Bounds on ground-state correlations in the Hubbard model with correlated hopping on the checkerboard lattice at n = 1

Spin-½ electrons move on an infinite two-dimensional lattice with sites A and B in each cell. Each cell's bonds, with the far end's cell offset in brackets, are of two types:
  α (sides): A–B, A–B(1,0), B–A(0,1), A–B(1,−1), with t = 1, κ = 0.2
  β (diagonals): A–A(1,0), B–B(0,1), with t = 0.25, κ = 0.05
Each site has six bonds.

  H = Σ_bonds [−t T_ij + κ(X_ij + X_ji)] + Σ_sites U d_i,

with T_ij = Σ_σ (c†_iσ c_jσ + h.c.), n_i = n_i↑ + n_i↓, d_i = n_i↑ n_i↓ and X_ij = Σ_σ (c†_iσ c_jσ + h.c.) n_i,−σ. Here U = 16. There is n = 1 electron per site, and e is the ground-state energy per site. What can be proved about ⟨d(A00)⟩ and ⟨T(A00,B00)⟩ and about other local means, in any ground state averaged over the translations and point symmetries of H? Sites are named by position, so B10 is site B of cell (1,0).

Bounds and proved ranges are rounded outwards (lower ends down, upper ends up), and a tiny safety margin can shift even round values. Percentages and ratios come from the printed numbers.

Averaging also over spin rotations changes none of the means bounded here. The state's expectation values (moments) have the given density, and obey four more kinds of constraint. Minimizing and maximizing a mean over all symmetric moments that do so is a semidefinite program, whose dual certifies the range.

Positivity: ⟨O†O⟩ ≥ 0 for every O on one bond, and for all linear combinations of the following. Operators are taken from windows: those of radius 0 and 1, counted in bonds, around the sites A01 B01 B10 A11 B11 hold 5 and 18 sites. The largest supplies c_i; b_i. That of radius 0 supplies S_i; {n_i, n_i²}; c_i c_i; c†_i c_j; c_i c_j; ñ_i c_j; S_i c_j; c†_i c_j c_j; S_i S_j; S_i c_l. Here a pair i, j is a bond; l is two bonds from i; ñ_i = n_i − 1; b_iσ = (2n_i,−σ − 1)c_iσ; S is the spin. Adjoints and all spin components are included. Positivity is also imposed for all O on the sites A01 B10 A11 B11. These involve 845 moments and give e ≥ −0.2345.

Energy: a ground state lies below every trial state. Uncorrelated sites, filled at random so as to minimize just the on-site terms, have energy 0. A Hartree–Fock state (local spins up to 0.49, hardly any net spin) gives e ≤ −0.1571. Separate strips holding 7/9 of the bonds, in matrix-product states of bond dimension 120, give e ≤ −0.1586. So the moments' energy is held below −0.1586.

Stationarity: ⟨[H, O]⟩ = 0 for every number-conserving O. A search among O of low degree gave three independent equations with no new moments, raising the bound to −0.2336.

Stability: the state is a ground state of H − μN for some chemical potential μ, so ⟨O†[H − μN, O]⟩ ≥ 0. This is imposed for linear combinations of one-site operators from the window of radius 0. Since μ is unknown, they have to conserve N. For Hermitian O it is the sum rule ⟨[O, [H, O]]⟩ ≥ 0, and with Y_ij = Σ_σ (c†_iσ c_jσ + h.c.)(n_i,−σ − n_j,−σ)²:
  O = d(A00) gives 2.4⟨X(A00,B00)⟩ + 0.4⟨Y(A00,B00)⟩ + 0.3⟨X(A00,A10)⟩ + 0.05⟨Y(A00,A10)⟩ ≥ 0;
  O = n(A00) gives 4⟨T(A00,B00)⟩ − 1.6⟨X(A00,B00)⟩ + 0.5⟨T(A00,A10)⟩ − 0.2⟨X(A00,A10)⟩ ≥ 0.

The table has the proved ranges as constraints are added, and then as some are weakened again.
constraints | ⟨d(A00)⟩ | ⟨T(A00,B00)⟩ | seconds
single bonds and energy | 0.0002 to 0.2126 | 0.085 to 1.978 | 0.1
positivity and energy | 0.0027 to 0.0344 | 0.125 to 0.441 | 6
+ stationarity | 0.0064 to 0.0236 | 0.157 to 0.334 | 6
+ stability | 0.0064 to 0.0236 | 0.157 to 0.334 | 6
no energy ceiling | 0.0000 to 0.5001 | −0.043 to 0.740 | 5
no energy ceiling and no stability | 0.0000 to 0.5001 | −0.740 to 0.740 | 5
For ⟨d(A00)⟩, stationarity narrows the range by 46%. With no ceiling it is 29 times as wide. For ⟨T(A00,B00)⟩, stationarity narrows the range by 44%. With no ceiling it is 4.4 times as wide, and there stability cuts 47% of the range.

With all constraints, and P_ij = c†_i↑ c†_i↓ c_j↓ c_j↑ + h.c., the proved ranges are these, beside uncertified values.
mean | bonds apart | proved range | best trial state | mean field
⟨d(A00)⟩ | 0 | 0.0064 to 0.0236 | 0.0095 | 0.0095
⟨T(A00,B00)⟩ | 1 | 0.157 to 0.334 | 0.194 | 0.194
⟨T(A00,A10)⟩ | 1 | −0.071 to 0.124 | 0.003 | 0.0005
⟨T(B01,B10)⟩ | 2 | −0.206 to 0.182 | −0.0003 | 0.000
⟨T(B00,B10)⟩ | 2 | −0.125 to 0.107 | −0.001 | −0.0005
⟨T(B00,A10)⟩ | 2 | −0.188 to 0.130 | −0.003 | −0.003
⟨S(A00)·S(A10)⟩ | 1 | −0.479 to 0.245 | 0.131 | 0.240
⟨S(A00)·S(B00)⟩ | 1 | −0.399 to −0.086 | −0.291 | −0.244
⟨S(B01)·S(B10)⟩ | 2 | −0.636 to 0.246 | 0.110 | 0.240
⟨S(B00)·S(A10)⟩ | 2 | −0.684 to 0.246 | −0.080 | −0.240
⟨n(A00) n(A10)⟩ | 1 | 0.981 to 1.018 | 1.000 | 1.000
⟨n(A00) n(B00)⟩ | 1 | 0.979 to 1.007 | 0.995 | 0.995
⟨n(B00) n(A10)⟩ | 2 | 0.966 to 1.034 | 1.000 | 1.000
⟨n(B00) n(B10)⟩ | 2 | 0.966 to 1.033 | 1.000 | 1.000
⟨P(A00,A10)⟩ | 1 | −0.017 to 0.016 | −0.00005 | −0.00004

The sign of the spin correlation is antiferromagnetic for ⟨S(A00)·S(B00)⟩, and left open for ⟨S(A00)·S(A10)⟩, ⟨S(B01)·S(B10)⟩ and ⟨S(B00)·S(A10)⟩. The ranges exclude none of the mean-field values. The energy itself is known to 47% of the 0.1586 gained over the uncorrelated sites: −0.2336 ≤ e ≤ −0.1586.